Vibrational levels v = 0 to 8 of ²⁷Al¹³C

The ⁴Σ⁻ state of ²⁷Al¹³C, not rotating and with electron spin ignored, is modelled in cm⁻¹ on the whole line by

H = −4.323 d²/dx² + V, V = 22810y² + 100y³ + 1700y⁴ + 1700y⁵ + 1300y⁶, y = 1 − e⁻ˣ < 1.

Here x = 1.5(r − 1.973) for a bond length r in Å, and the reduced mass 8.7746 u gives the kinetic coefficient K = 4.323. V was fitted to CCSD(T)/def2-TZVPP energies from 1.70 to 2.46 Å (rms error 0.8 cm⁻¹ about its unrounded minimum) and made to keep a single well outside that range; the rounded numbers define H.

Enclose the eigenvalues E₀ < … < E₈. Could a single Morse curve have these 9 levels? All claims are about this model, not about experiment.

Bounds, including derived ones and any figure marked "at least", are rounded outwards (lower ones down, upper ones up). Unless stated otherwise, widths and differences come from the printed numbers.

A lower bound on E₈ from a trial function needs one on E₉ first. The Morse curve M = 23300(y + 0.001)² − 39 lies under V, since V − M ≈ 38.98 − 46.6y − 490y² + 100y³ + 1700y⁴ + 1700y⁵ + 1300y⁶ is never negative for y ≤ 1 (Sturm's theorem). Its levels, 635.3816(v + ½) − 4.323(v + ½)² − 39, are lower bounds by the min–max principle: E₀ ≥ 277.6, E₁ ≥ 904.3, E₂ ≥ 1522.4, E₃ ≥ 2131.8, E₄ ≥ 2732.6, E₅ ≥ 3324.8, E₆ ≥ 3908.3, E₇ ≥ 4483.1, E₈ ≥ 5049.4 and E₉ ≥ 5606.9.

As trial functions take φ_v = exp(−(72.88 − v)x − 73.3e⁻ˣ) L_v^(145.76 − 2v)(146.6e⁻ˣ), with L a Laguerre polynomial. They are the eigenfunctions of a Morse curve close to 23227(y + 0.00109)², and their mean energies ε and variances σ² are rational. Kato's inequalities, ε − σ²/(β − ε) ≤ E_v ≤ ε + σ²/(ε − α) for E_(v−1) ≤ α < ε < β ≤ E_(v+1), pass each level's best bound so far to its neighbour. Going down, the first step is 5071.7160 − 325.58/(5606.9 − 5071.7160) for E₈. Going up from E₀ ≤ 313.223, the first step is 933.6928 + 71.695/620.4698 for E₁.

v | ε | σ² | lower | upper
0 | 313.2221 | 26.75 | 313.178 | 313.223
1 | 933.6928 | 71.695 | 933.575 | 933.809
2 | 1546.6607 | 113.48 | 1546.473 | 1546.846
3 | 2152.2171 | 135.91 | 2151.989 | 2152.442
4 | 2750.4491 | 134.74 | 2750.220 | 2750.675
5 | 3341.4390 | 119.61 | 3341.234 | 3341.642
6 | 3925.2650 | 115.65 | 3925.064 | 3925.464
7 | 4502.0008 | 164.61 | 4501.711 | 4502.287
8 | 5071.7160 | 325.58 | 5071.107 | 5072.288

Lehmann's method uses all functions at once: if (H − λ)(H − 5606.9) is negative on a j-dimensional space, at least j levels lie between λ and 5606.9, and as at most 9 lie below that, E_(9−j) > λ. Take exp(−(64.88 + k)x − 73.3e⁻ˣ) for k = 0, …, N − 1, which span φ₀ to φ₈ at N = 9. With Ritz values from above, the widths for some of the levels, in parts per million of the fundamental (620.5 cm⁻¹), are as follows. The first row is the table above, and the others are taken before rounding. Only the first row's time includes optimizing the exponents.

functions | E₀ | E₁ | E₄ | E₆ | E₇ | E₈ | time
one each | 73 | 380 | 730 | 640 | 930 | 1900 | 800 ms
N = 9 | <0.001 | <0.001 | 0.67 | 65 | 170 | 790 | 10 ms
N = 13 | <0.001 | <0.001 | <0.001 | 0.026 | 0.10 | 81 | 10 ms
N = 17 | <0.001 | <0.001 | <0.001 | <0.001 | <0.001 | 0.022 | 20 ms

For v = 4 and 5, ε is provably below E_v (by up to 0.016), so the mean alone would have been a false upper bound. The best of these enclosures for ²⁷Al¹³C, rounded outwards, are:

v | E_v | E_v − 2E_(v−1) + E_(v−2)
0 | [313.18611, 313.18612] | –
1 | [933.65134, 933.65135] | –
2 | [1546.63104, 1546.63105] | [−7.48555, −7.48551]
3 | [2152.20840, 2152.20841] | [−7.40236, −7.40232]
4 | [2750.45982, 2750.45983] | [−7.32596, −7.32592]
5 | [3341.45523, 3341.45524] | [−7.25603, −7.25599]
6 | [3925.25841, 3925.25842] | [−7.19225, −7.19221]
7 | [4501.92729, 4501.92730] | [−7.13432, −7.13428]
8 | [5071.51423, 5071.51426] | [−7.08196, −7.08190]

A Morse spectrum has equal second differences, so these levels are not one. Extrapolating it from the lowest three gives 28E₂ − 48E₁ + 21E₀ for v = 8. That lies in [5067.31263, 5067.31360], and is too low by at least 4.2 cm⁻¹.

Gaps and ratios use the printed bounds unless stated. Intermediate decimals and uncertified values are each rounded from full precision.